Exactly solvable pieces for the spin-1 Heisenberg model on the ruby lattice, J = (1, 1/3)

Spins 1 sit on the infinite ruby lattice (3.4.6.4). Its 2D cell has six sites (A1 to A6), and A4(0,1) is A4 shifted by (0,1) cells. Each cell's twelve bonds form two symmetry classes:
class 1, J₁ = 1: A1–A3, A1–A6, A2–A4, A2–A5, A3–A6, A4–A5 (making triangles)
class 2, J₂ = 1/3: A1–A2, A1–A4(0,1), A2–A3(−1,0), A3–A5(0,1), A4–A6(−1,0), A5–A6 (making hexagons)
H = Σ J Sᵢ·Sⱼ counts each bond once, with ħ = 1. Bound the ground-state energy per site, e.

Decimal bounds are rounded outwards (lower ones down, upper ones up). Gaps and percentages come from the printed numbers.

Let cₖ be the mean of ⟨S·S⟩ over class k. The classes have 1 and 1 bonds per site, so e = c₁ + (1/3)c₂. An operator inequality on a small piece, averaged over its symmetry copies, constrains c₁ and c₂ in any state. Minimizing e under such constraints gives a lower bound. A piece's sites are numbered as listed, and a sum of spins shares its letter with its quantum number.

Single bonds allow −2 ≤ c₁, c₂ ≤ 1, so e ≥ −8/3, with the optimum c = (−2, −2).

Stars.
(a) On the two-arm star {A1, A3, A6}, K = S₂+S₃ and T = S₁+K give S₁·K = (1/2)T(T+1) − (1/2)K(K+1) − 1, with minimum −3 at (K, T) = (2, 1) (next −2 at (1, 0), then −1 at (1, 1) and (2, 2)). Its two bonds of class 1 give 2c₁ ≥ −3, which the last optimum's −4 violates.
(b) On the three-arm star {A1, A2, A3, A6}, K = S₂+S₃+S₄ and T = S₁+K give S₁·K = (1/2)T(T+1) − (1/2)K(K+1) − 1, with minimum −4 at (K, T) = (3, 2) (next −3 at (2, 1), then −2 at (1, 0)). Its bonds 1–3, 1–4 (class 1) and 1–2 (class 2) give 2c₁ + c₂ ≥ −4, which the last optimum's −6 violates.
By (a) and (b), e = (1/6)(2c₁) + (1/3)(2c₁ + c₂) ≥ −1/2 − 4/3 = −11/6, now at c = (−3/2, −1).

Simplices.
(c) On the triangle {A1, A3, A6}, T = S₁+S₂+S₃ gives S₁·S₂ + S₁·S₃ + S₂·S₃ = (1/2)T(T+1) − 3, with minimum −3 at T = 0 (next −2 at 1, then 0 at 2). Its three bonds of class 1 give 3c₁ ≥ −3, which the last optimum's −9/2 violates.
The new optimum also rests on a piece of an earlier kind.
(d) The two-arm star {A1, A2, A4(0,1)} has the levels of (a). Its two bonds of class 2 give 2c₂ ≥ −3, which the last optimum's −2 satisfies.
By (d) and (c), e = (1/6)(2c₂) + (1/3)(3c₁) ≥ −1/2 − 1 = −3/2, now at c = (−1, −3/2).

Complete multipartite pieces gain nothing, as c = (−1, −3/2) still satisfies the one inequality kept for these pieces: 2c₁ + 2c₂ ≥ −6, from equal weights on the square {A1, A5, A2, A6} (opposite corners first).

Pieces with weighted inner bonds.
(e) On the tailed triangle {A1, A2, A3, A6}, K = S₃+S₄, L = S₂+K and T = S₁+L give S₁·L + S₃·S₄ = (1/2)T(T+1) − (1/2)L(L+1) + (1/2)K(K+1) − 3, with minimum −4 at (K, L, T) = (0, 1, 0) and (1, 2, 1) (next −3). Its bonds 1–3, 1–4, 3–4 (class 1) and 1–2 (class 2) give 3c₁ + c₂ ≥ −4, which the last optimum's −9/2 violates.
By (e), e = (1/3)(3c₁ + c₂) ≥ −4/3, now at c = (−1, −1).

Trial states give upper bounds.
Point the spins in a plane, with A1 at 0°, A2 at 180°, A3 at 120°, A4 at 300°, A5 at 60°, A6 at 240°, and turn them by 120° and 240° per cell along the two axes. Then c₁ = cos 120° and c₂ = cos 180°, so e ≤ −5/6 < −0.8333.
Or isolate the triangles {A1, A3, A6} and {A2, A4, A5}, repeated in every cell. Rotation-averaged ground states make all other bonds vanish. On {A1, A3, A6}, the levels are those of (c). So e ≤ (−2 × 3)/6 = −1.

Each row keeps the pieces above it, except in the last column. Gaps run from the exact fractions above to the −1 of the product of pieces, relative to its magnitude.
pieces added | inequalities kept for these pieces (the strongest for each left side) | e ≥ | gap | e ≥ from these and single bonds
single bonds | 4 | −2.6667 | 167% | −2.6667
stars | 5 | −1.8334 | 83% | −1.8334
simplices | 1 | −1.5000 | 50% | −1.6667
complete multipartite pieces | 1 | −1.5000 | 50% | −2.3334
pieces with weighted inner bonds | 10 | −1.3334 | 33% | −1.3334
The last column also rests on:
  for simplices, e = (1/3)c₂ + (1/3)(3c₁) ≥ −2/3 − 1 = −5/3
  for complete multipartite pieces, e = (2/3)c₁ + (1/6)(2c₁ + 2c₂) ≥ −4/3 − 1 = −7/3
Of the inequalities kept in all rows together, eleven aren't printed above, as no bound in the table needs them.

So −1.3334 ≤ e ≤ −1.0000. With e ≤ −1, single bonds and the lettered inequalities force −1.000 ≤ c₁ ≤ −0.500; −1.500 ≤ c₂ ≤ 0.000.

Varying J₂ alone also uses:
  5c₁ + 4c₂ ≥ −9, from weights 2 (1–2, 1–3, 1–4, 1–5) and 1 (4–5) on the 5-site piece {A1, A2, A4(0,1), A3, A6}
The bound is then a broken line:
J₂ | optimal c | e ≥
0 to 4/5 | (−1, −1) | −1 − J₂
4/5 to 2 | (−3/5, −3/2) | −3/5 − (3/2)J₂